Weighted cluster bounds for the Hubbard model on the dimerized chain at n = 3/4

Spin-½ electrons move on an infinite one-dimensional lattice with sites A and B in each cell. Each cell's bonds, with the far end's cell offset in brackets, are of two types:
  α (strong): A–B, with t = 1
  β (weak): B–A(1), with t = 0.5
Each site has two bonds.

  H = −Σ_bonds t T_ij + Σ_sites U d_i,

with T_ij = Σ_σ (c†_iσ c_jσ + h.c.), n_i = n_i↑ + n_i↓ and d_i = n_i↑ n_i↓. Here U = 3. There are n = 3/4 electrons per site, or 3/2 per cell, and e is the ground-state energy per site. How well do clusters of 2 to 8 sites, and stars, bound e from below?

Bounds are rounded outwards (lower ones down, upper ones up), and levels are rounded down unless marked “about”. Unless stated otherwise, gaps and percentages come from the printed numbers.

Single bonds. Sharing each site's terms equally among its bonds writes H as a sum of two-site operators h.
  α, 1 per cell: h = −T_12 + 1.5(d_1 + d_2). Its covalent and even ionic singlets form [[0, −2], [−2, 1.5]]. With N = 0 to 4 electrons the lowest levels are 0, −1, 0.75 − 0.25√73 ≥ −1.3861, 0.5 and 3.
  β, 1 per cell: h = −0.5 T_12 + 1.5(d_1 + d_2). Its covalent and even ionic singlets form [[0, −1], [−1, 1.5]]. The levels are 0, −0.5, −0.5, 1 and 3.
The minima add, so e ≥ [−1.3861 − 0.5]/2 ≥ −0.9431.

Stars. Give each site its own terms, with μ = 0.5, and half of each of its bonds. Its neighbours then enter through a single orbital 2, with hopping ½√(Σt²).
  Σt² = 1² + 0.5², so h = −√0.3125 T_12 + 3 d_1 − 0.5 n_1, with lowest levels 0, −0.25 − 0.25√6 ≥ −0.8624, −1.2109, 0.75 − 0.25√30 ≥ −0.6194 and 2 for N = 0 to 4.
So e ≥ [2 × (−1.2109) + 0.5 × 1.5]/2 = −0.8359.

Upper bounds come from trial states. Uncorrelated sites, filled at random so as to minimize just the on-site terms, have energy 0. A Hartree–Fock state in a quadrupled cell (local spins up to 0.28, hardly any net spin, densities that differ by up to 0.22 on equivalent sites) gives e ≤ −0.5281. Matrix-product states of bond dimension 16, 40 and 100 give e ≤ −0.6325, −0.6350 and −0.6354. A gap is the distance from a lower bound to −0.6354, relative to the energy 0.6354 gained over the uncorrelated sites.

Anderson's clusters. Averaging a ground state over the lattice's symmetries keeps its energy and gives equivalent terms equal means. All sites are equivalent. So if a cluster operator h has the same total coefficient, for each type of term, as one cell of H − μ Σ n_i, then 2e − 1.5μ = ⟨h⟩, which is at least the lowest level λ of h over all sectors of particle number and Sᶻ. Each bound has its own best μ, and a cluster's means refer to a mixture of the lowest states of h with the right density. The table gives the lower bound on e when each total is shared equally, and when the shares are optimized. Sites are named by position, so B1 is site B of cell 1.
row | sites | bonds | largest sector | equal weights | optimized | gap | seconds
(a) | A0 B0 A1 | 1α 1β | 9 | −0.7929 | −0.7509 | 18% | <0.1
(b) | A0 B0 A1 B1 | 2α 1β | 36 | −0.7036 | −0.6865 | 8.0% | <0.1
(c) | A0 B0 A1 B1 A2 | 2α 2β | 100 | −0.7178 | −0.6735 | 6.0% | 0.2
(d) | A0 B0 A1 B1 A2 B2 | 3α 2β | 400 | −0.6698 | −0.6565 | 3.3% | 0.4
(e) | A0 B0 A1 B1 A2 B2 A3 | 3α 3β | 1225 | −0.6874 | −0.6535 | 2.8% | 2
(f) | A0 B0 A1 B1 A2 B2 A3 B3 | 4α 3β | 4900 | −0.6681 | −0.6524 | 2.7% | 8
With equal weights (c) and (e) each lose to some smaller cluster. Optimized, (d) with 6 sites beats every equal-weight row.

Number the sites as listed, from 1. Row (a) has bonds α 12, β 23. Its optimized weights, at μ = 0.4, round to
  h = −T_12 − 0.5 T_23 + 2.01 d_1 + 3.28 d_2 + 0.71 d_3 − 0.21 n_1 − 0.27 n_2 − 0.32 n_3.
With 0, 1, 2, … electrons the lowest levels are about 0.00, −1.37, −2.102, −2.102, −1.62, 0.77, 4.40. The proved minimum gives e ≥ [−2.1018 + 0.4 × 1.5]/2 = −0.7509.

Row (c) has bonds α 12 34, β 23 45. Its optimized weights, at μ = 0.05, round to
  h = −0.4 T_12 − 0.6 T_34 − 0.4 T_23 − 0.1 T_45 + 0.72 d_1 + 1.66 d_2 + 2.11 d_3 + 1.41 d_4 + 0.1 d_5 + 0.05 n_1 − 0.08 n_2 − 0.09 n_3 + 0.02 n_5.
The levels are about 0.00, −0.82, −1.33, −1.420, −1.423, −1.30, −1.12, −0.12, 1.29, 3.27, 5.80. The proved minimum gives e ≥ [−1.4229 + 0.05 × 1.5]/2 ≥ −0.6740. A separate certificate, not shown, has less rounded coefficients, and its own minimum over all particle numbers gives −0.6735.

Row (d) has bonds α 12 34 56, β 23 45. Its optimized weights, at μ = 0.19, round to
  h = −0.46(T_12 + T_56)/2 − 0.54 T_34 − 0.5(T_23 + T_45)/2 + 0.91(d_1 + d_6)/2 + 1.86(d_2 + d_5)/2 + 3.23(d_3 + d_4)/2 − 0.03(n_1 + n_6)/2 − 0.15(n_2 + n_5)/2 − 0.2(n_3 + n_4)/2.
The levels are about 0.00, −0.74, −1.20, −1.46, −1.598, −1.598, −1.51, −0.97, −0.39, 0.51, 1.51, 3.13, 5.24. The proved minimum gives e ≥ [−1.5984 + 0.19 × 1.5]/2 = −0.6567. A separate certificate with less rounded coefficients gives −0.6565.

Row (e) has bonds α 12 34 56, β 23 45 67. In its certificate, at μ = 0.17, h is the sum over rows of the coefficient times the average of the operators.
operators | equal share | mean at equal shares (uncertified) | optimized coefficient, rounded
T_ij on α bonds, total −1:
  T_12 | 1/3 | 1.40 | −0.19
  T_34 | 1/3 | 1.32 | −0.5
  T_56 | 1/3 | 1.30 | −0.31
T_ij on β bonds, total −0.5:
  T_23 | 1/3 | 0.73 | −0.2
  T_45 | 1/3 | 0.65 | −0.26
  T_67 | 1/3 | 1.08 | −0.04
d_i, total 6:
  d_1 | 1/7 | 0.06 | 0.37
  d_2 | 1/7 | 0.08 | 0.74
  d_3 | 1/7 | 0.07 | 1.44
  d_4 | 1/7 | 0.07 | 1.54
  d_5 | 1/7 | 0.06 | 1.12
  d_6 | 1/7 | 0.08 | 0.74
  d_7 | 1/7 | 0.01 | 0.05
n_i, total −0.34:
  n_1 | 1/7 | 0.80 | −0.01
  n_2 | 1/7 | 0.82 | −0.06
  n_3 | 1/7 | 0.77 | −0.07
  n_4 | 1/7 | 0.78 | −0.09
  n_5 | 1/7 | 0.73 | −0.07
  n_6 | 1/7 | 0.78 | −0.03
  n_7 | 1/7 | 0.58 | −0.01
The levels are about 0.00, −0.69, −1.15, −1.40, −1.539, −1.562, −1.563, −1.51, −1.42, −0.94, −0.21, 0.64, 1.79, 3.35, 5.32. The proved minimum gives e ≥ [−1.5626 + 0.17 × 1.5]/2 = −0.6538. A separate certificate with less rounded coefficients gives −0.6535. Equal weights let ⟨T_67⟩ exceed ⟨T_45⟩ by 0.43, and the optimum brings both to about 0.83.

Reweighting (e) gains 0.0339, or 65% of its gap at equal weights. By the unrounded bounds of separate runs, reweighting only d_i gives 42% of that gain, only T_ij gives 26% and only n_i gives 16%. Reweighting all but d_i gives 30%, all but T_ij gives 46% and all but n_i gives 94%.

The gap 0.0181 of (e) splits among the terms of H by the difference of their uncertified means:
term | coefficient per site | mean in the bound | in the best trial state | part of the gap
T_ij on α bonds | −0.5 | 1.2390 | 1.2363 | 0.0014
T_ij on β bonds | −0.25 | 0.8343 | 0.7602 | 0.0185
d_i | 3 | 0.0582 | 0.0576 | −0.0018

Result: −0.6524 ≤ e ≤ −0.6354, a gap of 2.7%. The lower bound comes from row (f), by a separate certificate that is not shown. The best mean-field energy found, −0.5281, is too high by 0.1073 to 0.1243.